Temple and Lehmann bounds for a Woods–Saxon well in the p wave

In the continuum in three dimensions, H = −21∇² + V(r), in MeV and fm, with V(r) = −50/(1 + e^((r − 4)/0.5)). Bound the lowest level E with ℓ = 1, using N-term polynomials in r times r² e^(−0.9r) or in r² times r² e^(−0.15r²) as reduced radial functions. Errors are relative to the binding energy.

Bounds are rounded outwards (lower ones down, upper ones up), and Temple's parameter ρ is rounded down. Errors and the gap come from the printed numbers.

Temple's bound, E ≥ ⟨H⟩ − σ²/(ρ − ⟨H⟩) with σ² = ⟨H²⟩ − ⟨H⟩², follows from (H − E)(H − ρ) ≥ 0. It needs a ρ above ⟨H⟩ and no higher than the rest of this sector's spectrum. Interval arithmetic shows V + 42/r² ≥ −0.01 + 3.2928/sinh²(0.28r) − 83.28627216 sech²(0.28r). That Pöschl–Teller potential, a constant plus 21[α²s(s − 1)/sinh²(αr) − α²b(b + 1) sech²(αr)] with α = 0.28, s = 2 and b = 6.63, adds 21[−α²(b − s − 2n)²] to that constant for n nodes. It therefore has its second level at −0.01 + 21[−(0.28·2.63)²] ≈ −11.40, so take ρ = −12. For reference, node counting gives −26.503294 < E < −26.503293. The tables give the N-term Ritz upper bound, that state's variance and Temple bound, and Lehmann's lower bound. Brackets give errors from the middle of the node count's interval.

For u = r² e^(−0.9r), Hu/u = 75.6/r − 17.01 − 50/(1 + e^(2r − 8)). ⟨1/r⟩ = 9/20 = 0.45 and ⟨1/(1 + e^(2r − 8))⟩ ≈ 0.801259, so ⟨H⟩ ≈ −23.0530. The square is 5715.36/r² − 2571.912/r + 289.3401 − 7560/(r(1 + e^(2r − 8))) + 1701/(1 + e^(2r − 8)) + 2500/(1 + e^(2r − 8))², so ⟨H²⟩ ≈ 1543.15 − 1157.36 + 289.34 − 3031.86 + 1362.94 + 1800.78 ≈ 806.99 and σ² ≈ 275.55. Temple subtracts 275.55/11.053 ≈ 24.93.
With u normalized and ru added, the matrices of 1, H and H² are S ≈ [[1, 2.77778], [2.77778, 9.25926]], H ≈ [[−23.053, −66.9733], [−66.9733, −184.85]] and G ≈ [[806.991, 1778.27], [1778.27, 5157.13]]. From the unrounded entries, Ritz's equation is λ² + 16.9966λ − 145.207 ≈ 0. Lehmann's bound, the best Temple bound in the span, is the root below ρ of det(G − ρH − λ(H − ρS)), here λ² − 19.0171λ − 1922.99 ≈ 0.
N | Ritz | its σ² | its Temple bound | Lehmann
1 | −23.05 (13%) | 275.6 | −48.0 (81%) | −48.0 (81%)
2 | −23.2 (12%) | 208 | −41.8 (58%) | −35.4 (34%)
3 | −25.73 (2.9%) | 49.3 | −29.4 (11%) | −29.2 (10%)
4 | −26.04 (1.7%) | 84.1 | −32.1 (21%) | −29.2 (10%)
6 | −26.37 (0.50%) | 11.5 | −27.18 (2.6%) | −27.15 (2.4%)
8 | −26.434 (0.26%) | 17.8 | −27.7 (4.5%) | −26.94 (1.6%)
At N = 8 (2.2 s), the Ritz state's innermost 1% of probability carries 63% of σ², and its outermost 1% carries 5%.

For u = r² e^(−0.15r²), Hu/u = 31.5 − 1.89r² − 50/(1 + e^(2r − 8)). ⟨r²⟩ = 25/3 ≈ 8.3333333 and ⟨1/(1 + e^(2r − 8))⟩ ≈ 0.84271166, so ⟨H⟩ ≈ −26.385583. The square is 992.25 − 119.07r² + 3.5721r⁴ − 3150/(1 + e^(2r − 8)) + 189r²/(1 + e^(2r − 8)) + 2500/(1 + e^(2r − 8))², so ⟨H²⟩ ≈ 992.25000 − 992.25000 + 347.28750 − 2654.54174 + 1132.00316 + 1879.84796 ≈ 704.5969 and σ² ≈ 8.3979. Temple subtracts 8.3979/14.386 ≈ 0.5838.
Adding r²u gives S ≈ [[1, 8.33333], [8.33333, 97.2222]], H ≈ [[−26.3856, −220.722], [−220.722, −1816.97]] and G ≈ [[704.597, 5912.46], [5912.46, 50264.6]]. From the unrounded entries, Ritz's equation is λ² + 25.3273λ − 27.9490 ≈ 0. Lehmann's is λ² + 24.2005λ − 74.6614 ≈ 0.
N | Ritz | its σ² | its Temple bound | Lehmann
1 | −26.38 (0.47%) | 8.40 | −26.97 (1.8%) | −26.97 (1.8%)
2 | −26.386 (0.44%) | 8.42 | −26.98 (1.8%) | −26.97 (1.8%)
3 | −26.432 (0.27%) | 5.47 | −26.82 (1.2%) | −26.80 (1.1%)
4 | −26.4982 (0.019%) | 0.689 | −26.546 (0.16%) | −26.544 (0.15%)
6 | −26.5003 (0.011%) | 0.471 | −26.533 (0.11%) | −26.531 (0.10%)
8 | −26.50305 (0.00092%) | 0.0522 | −26.5067 (0.013%) | −26.5064 (0.012%)
At N = 8 (2.5 s), the Ritz state's innermost 1% of probability carries 2% of σ², and its outermost 1% carries 39%. The node count's ρ = −0.6 would take Lehmann's bound to −26.5048 (0.0057%).

With ρ = −12, the tables give at best −26.5064 ≤ E ≤ −26.50305, a gap of 0.013%.